Moment hierarchy for the spin-1/2 XXZ model on a bond-depleted triangular lattice, J = (1, 0.5, 1, 1), Δ = 2

Spins 1/2 with Pauli matrices X, Y, Z sit on an infinite triangular lattice with 2/9 of its bonds removed. Its 2D cell has three sites (A1, A2, B), and A1(1,0) is A1 shifted by (1,0) cells. Each cell's seven bonds form four symmetry classes:
class 1, J₁ = 1: A1–A1(1,0), A2–A2(1,0) (making chains)
class 2, J₂ = 0.5: B–B(1,0) (making chains)
class 3, J₃ = 1: A1–A2, A1–A2(−1,0) (making chains)
class 4, J₄ = 1: A1–B, A2–B(0,1) (making three-site paths)
H = Σ J (XᵢXⱼ + YᵢYⱼ + Δ ZᵢZⱼ) counts each bond once, with Δ = 2. Bound the ground-state energy per site, e.

Bounds and proved ranges are rounded outwards (lower ends down, upper ends up). Gaps and percentages come from the printed numbers.

Let t₁, t₂, t₃, t₄ be the means of ⟨XX + YY⟩ over each class and z₁, z₂, z₃, z₄ those of ⟨ZZ⟩ over each class. Then e = (2/3)t₁ + (1/6)t₂ + (2/3)t₃ + (2/3)t₄ + (4/3)z₁ + (1/3)z₂ + (4/3)z₃ + (4/3)z₄. Averaged over spin rotations about z, a bond has ⟨XX⟩ = ⟨YY⟩ = t/2. One bond splits into blocks with ZZ = −1 and 1, with levels −4, 0, 2 in classes 1, 3 and 4; −2, 0, 1 in class 2. Term by term, e ≥ −2 × 4 − (1/3) × 2 > −8.6667.

Any state bounds e from above. These repeat a unit along the given cell vectors, perhaps with commuting or disjoint gates on top, so that interval arithmetic can evaluate them on the infinite lattice.
optimized unit | repeated by | e ≤
six unentangled spins | (2,0) (1,−1) | −3 + 10⁻⁶
six spins with 14 commuting gates exp(−iθSᶻSᶻ), one a bond, in local axes | (2,0) (1,−1) | −3.3655
one 12-site cluster | (4,0) (1,−1) | −3.2761
one 16-site and one 8-site cluster joined by five 4-site gates | (4,0) (2,−2) | −3.3906

The matrix ⟨P†Q⟩ over any list of operators is positive semidefinite in every state. A ground state averaged over symmetries keeps its energy, so entries can be equated under translations and 2 point operations, and many vanish or coincide by spin symmetries and time reversal. Optimizing over the remaining entries, or moments, is a semidefinite program, whose dual certificate is verified in interval arithmetic. Lists are centred on A1 and B, with 1 included, and reach is the sum of an operator's sites' distances from the centre, in bonds. For example, with A1, A1(1,0), A2, B as sites 0 to 3, the matrix's real part includes
P \ Q | X₀ | X₁ | X₂ | iZ₀Y₂ | iZ₀Y₃
X₀ | 1 | (1/2)t₁ | (1/2)t₃ | (1/2)t₃ | (1/2)t₄
X₁ | (1/2)t₁ | 1 | (1/2)t₃ | 0 | 0
X₂ | (1/2)t₃ | (1/2)t₃ | 1 | −z₃ | 0
iZ₀Y₂ | (1/2)t₃ | 0 | −z₃ | 1 | ⟨Y₂Y₃⟩
iZ₀Y₃ | (1/2)t₄ | 0 | 0 | ⟨Y₂Y₃⟩ | 1

rung | operators added (how many at each centre) | moments | e ≥ | relative gap to −3.3906 | seconds
1 | X, Y, Z to reach 1 (18+15); H's own bond strings to reach 1 (15+12) | 24 | −3.8974 | 15% | <0.1
2 | X, Y, Z to reach 2 (45+45); H's own bond strings to reach 2 (24+12) | 114 | −3.8659 | 14% | <0.1
3 | other Pauli strings on bonds to reach 2 (48+24) | 153 | −3.6757 | 8.4% | 0.1
4 | products of spins two steps apart to reach 2 (144+144) | 1073 | −3.5992 | 6.2% | 0.9
5 | three-spin products to reach 2 (270+162) | 1073 | −3.5570 | 4.9% | 0.8
6 | H's own bond strings to reach 3 (63+54); other Pauli strings on bonds to reach 4 (144+144); products of spins two steps apart to reach 3 (234+180) | 4453 | −3.5004 | 3.2% | 26
Three-spin products live on connected triples.

Starting from rung 5's −3.5570, each group of operators is either dropped or extended by one shell, and the extensions' gains were used to choose rung 6:
operators | e ≥ if dropped | next reach (how many) | moments | e ≥ if extended
X, Y, Z | −3.5570 | 3 (87+87) | 2896 | −3.5337
H's own bond strings | −3.5570 | 3 (63+54) | 1984 | −3.5393
other Pauli strings on bonds | −3.5570 | 3 (126+108) | 2156 | −3.5076
products of spins two steps apart | −3.5953 | 3 (234+180) | 1807 | −3.5385
three-spin products | −3.5992 | not run | – | –
Dropping three-spin products costs most, 0.0422 or 25% of that rung's gap. Of the extensions that were run, that of other Pauli strings on bonds gains most, 0.0494 or 30% of that rung's gap. Adding other Pauli strings on bonds gained 0.1902 at first, but none of that is lost by dropping them now.

Rung 6 raises the −8.6667 found by hand to −3.5004, with a separate certificate that isn't printed. So −3.5004 ≤ e ≤ −3.3906, which is 0.3906 to 0.5004 below the unentangled state's −3. Diagonalizing 12 sites with periods (3,−1) (1,1) gives an uncertified −3.4372. Minimizing and maximizing a mean under rung 5 and e ≤ −3.3906 bounds it too.
symmetry-averaged mean | rung 6, uncertified | best trial state | proved range
t₁ | −0.569 | −0.426 | −1.007 to −0.081
t₂ | −0.362 | −0.199 | −0.948 to 0.347
t₃ | −0.199 | −0.151 | not run
t₄ | −0.721 | −0.485 | not run
z₁ | −0.756 | −0.859 | not run
z₂ | −0.734 | −0.869 | not run
z₃ | −0.072 | −0.018 | not run
z₄ | −0.824 | −0.893 | −0.961 to −0.547
XX on A1–B(1,0) (2 steps) | 0.089 | not run | −0.062 to 0.294
XX on A1–A2(1,0) (2 steps) | 0.090 | not run | −0.170 to 0.319
XX on A1–B(2,0) (3 steps) | −0.050 | not run | −0.492 to 0.444
XX on A1–A2(1,−1) (3 steps) | −0.099 | not run | not run
XX on A1–A2(2,−1) (4 steps) | 0.047 | not run | not run

At other values of Δ, rung 5 and a state with commuting gates, its repeating unit and angles chosen afresh for each row, give these bounds, beside some of the rung's uncertified means:
Δ | e ≥ | e ≤ | relative gap | z₁ | z₂ | z₃ | z₄ | XX on A1–B(1,0)
0.5 | −2.1496 | −1.8838 | 14% | −0.33 | −0.21 | −0.12 | −0.45 | 0.36
1 | −2.5131 | −2.1025 | 20% | −0.44 | −0.34 | −0.15 | −0.58 | 0.26
1.5 | −2.9899 | −2.7041 | 11% | −0.60 | −0.54 | −0.13 | −0.72 | 0.17
2.5 | −4.1861 | −4.0546 | 3.2% | −0.82 | −0.81 | −0.06 | −0.87 | 0.06
3 | −4.8550 | −4.7606 | 2.0% | −0.87 | −0.88 | −0.04 | −0.91 | 0.04
4 | −6.2570 | −6.2016 | 0.89% | −0.93 | −0.94 | −0.02 | −0.95 | 0.02